Weighted cluster bounds for the Kondo–Heisenberg model on the face-centred cubic lattice at n = 4/3

Spin-½ electrons move on an infinite three-dimensional lattice. Each site i also has a localized spin ½, labelled i′. The bond vectors, in the lattice basis, are (1,0,0), (0,1,0), (0,0,1), (1,0,−1), (1,−1,0), (0,1,−1). Each site has twelve bonds.

  H = Σ_bonds [−t T_ij + J′ S_i′·S_j′] + Σ_sites J_K S_i·S_i′,

with T_ij = Σ_σ (c†_iσ c_jσ + h.c.), n_i = n_i↑ + n_i↓ and S_i the spin at i. Here t = 1, J′ = 0.2 and J_K = 3. There are n = 4/3 electrons per site, and e is the ground-state energy per site. How well do clusters of 2 to 6 sites bound e from below?

Bounds are rounded outwards (lower ones down, upper ones up), and levels are rounded down unless marked “about”. Unless stated otherwise, gaps and percentages come from the printed numbers.

Single bonds. Sharing each site's terms equally among its bonds writes H as a sum of two-site operators h.
  6 per cell: h = −T_12 + 0.2 S_1′·S_2′ + 0.25(S_1·S_1′ + S_2·S_2′). With N = 0 to 4 electrons the lowest levels are −0.15, −0.1125 − 0.025√1741 ≥ −1.1557, −2.1620, −0.1125 − 0.025√1741 ≥ −1.1557 and −0.15.
A bond holds N = 8/3 on average, and the cheapest mixture has N = 2 and 4, with weights 2/3 and 1/3, so e ≥ 6 × [2/3 × (−2.162) + 1/3 × (−0.15)] = −8.9480.

Upper bounds come from trial states. Uncorrelated sites, filled at random so as to minimize just the on-site terms, have energy −1.5. A Fermi sea among frozen local spins (hardly any net spin) gives e ≤ −2.2783. Separate rods holding 5/12 of the bonds, in matrix-product states of bond dimension 50, give e ≤ −2.2269. A gap is the distance from a lower bound to −2.2783, relative to the energy −1.5 + 2.2783 = 0.7783 gained over the uncorrelated sites.

Anderson's clusters. Averaging a ground state over the lattice's symmetries keeps its energy and gives equivalent terms equal means. So if a cluster operator h has the same total coefficient, for each type of term, as one cell of H − μ Σ n_i, then e − (4/3)μ = ⟨h⟩, which is at least the lowest level λ of h over all sectors of particle number and Sᶻ. Each bound has its own best μ, and a cluster's means refer to a mixture of the lowest states of h with the right density. The table gives the lower bound on e when each total is shared equally, and when the shares are optimized. Sites are named by position, so 100 is the site at (1,0,0).
row | sites | shape | bonds | largest sector | equal weights | optimized | gap | seconds
(a) | 000 001 010 | triangle | 3 | 56 | −5.1008 | −5.1008 | 363% | <0.1
(b) | 000 001 010 100 | complete graph | 6 | 346 | −3.9813 | −3.9813 | 219% | 0.1
(c) | 010 011 100 101 110 | four triangles | 8 | 2252 | −4.8340 | −4.4887 | 284% | 1
(d) | 001 002 010 011 101 | five triangles | 8 | 2252 | −4.3189 | −3.9248 | 212% | 2
(e) | 001 010 011 100 101 110 | eight triangles | 12 | 15184 | −4.3806 | −4.3806 | 270% | 11
(f) | 011 012 021 101 110 111 | eight triangles | 11 | 15184 | −3.9895 | −3.7958 | 195% | 20
With equal weights (c), (d), (e) and (f) each lose to some smaller cluster. Optimized, (d) with 5 sites beats every equal-weight row. At equal size, optimized (f) beats (e) despite having fewer bonds.

Number the sites as listed, from 1. Row (c) has bonds 12 13 15 24 25 34 35 45. Its optimized weights, at μ = 4.4, round to
  h = −2.44(T_12 + T_13 + T_24 + T_34)/4 − 3.56(T_15 + T_25 + T_35 + T_45)/4 + 2.45(S_1·S_1′ + S_2·S_2′ + S_3·S_3′ + S_4·S_4′)/4 + 0.55 S_5·S_5′ + 0.25(S_1′·S_2′ + S_1′·S_3′ + S_2′·S_4′ + S_3′·S_4′)/4 + 0.95(S_1′·S_5′ + S_2′·S_5′ + S_3′·S_5′ + S_4′·S_5′)/4 − 2.74(n_1 + n_2 + n_3 + n_4)/4 − 1.66 n_5.
With 0, 1, 2, … electrons the lowest levels are about −0.30, −3.94, −7.47, −8.50, −9.52, −10.02, −10.354, −10.357, −10.321, −9.92, −9.10. The proved minimum gives e ≥ −10.3570 + 4.4 × 4/3 ≥ −4.4904. A separate certificate, not shown, has less rounded coefficients, and its own minimum over all particle numbers gives −4.4887.

Row (d) has bonds 12 13 14 15 24 25 34 45. In its certificate, at μ = 4.15, h is the sum over rows of the coefficient times the average of the operators.
operators | equal share | mean at equal shares (uncertified) | optimized coefficient, rounded
T_ij, total −6:
  T_12, T_15, T_24, T_45 | 1/2 | 0.60 | −3.73
  T_13, T_34 | 1/4 | 0.88 | −0.35
  T_14 | 1/8 | 0.24 | −1.01
  T_25 | 1/8 | 0.06 | −0.91
S_i·S_i′, total 3:
  S_1·S_1′, S_4·S_4′ | 2/5 | −0.35 | 1.46
  S_2·S_2′, S_5·S_5′ | 2/5 | −0.26 | 1.37
  S_3·S_3′ | 1/5 | −0.10 | 0.17
S_i′·S_j′, total 1.2:
  S_1′·S_2′, S_1′·S_5′, S_2′·S_4′, S_4′·S_5′ | 1/2 | −0.10 | 0.59
  S_1′·S_3′, S_3′·S_4′ | 1/4 | −0.40 | 0.12
  S_1′·S_4′ | 1/8 | 0.17 | 0.25
  S_2′·S_5′ | 1/8 | −0.26 | 0.24
n_i, total −4.15:
  n_1, n_4 | 2/5 | 1.10 | −2.12
  n_2, n_5 | 2/5 | 1.50 | −1.91
  n_3 | 1/5 | 1.46 | −0.12
The levels are about −0.37, −4.25, −8.11, −8.63, −9.19, −9.433, −9.459, −9.459, −9.418, −9.02, −8.67. The proved minimum gives e ≥ −9.4593 + 4.15 × 4/3 ≥ −3.9260. A separate certificate with less rounded coefficients gives −3.9248. Equal weights let ⟨T_13⟩ exceed ⟨T_25⟩ by 0.82, and the optimum brings both to about 0.44.

Reweighting (d) gains 0.3941, or 19% of its gap at equal weights. By the unrounded bounds of separate runs, reweighting only T_ij gives 35% of that gain, only S_i·S_i′ with S_i′·S_j′ gives 22% and only n_i gives 3%. Reweighting all but T_ij gives 26%, all but S_i·S_i′ with S_i′·S_j′ gives 88% and all but n_i gives 76%.

The gap 1.6465 of (d) splits among the terms of H by the difference of their uncertified means:
term | coefficient per site | mean in the bound | in the best trial state | part of the gap
T_ij | −6 | 0.4382 | 0.3376 | 0.604
S_i·S_i′ | 3 | −0.3899 | −0.0509 | 1.017
S_i′·S_j′ | 1.2 | −0.1046 | −0.0833 | 0.026

Result: −3.7958 ≤ e ≤ −2.2783, a gap of 195%. The lower bound comes from row (f), by a separate certificate that is not shown.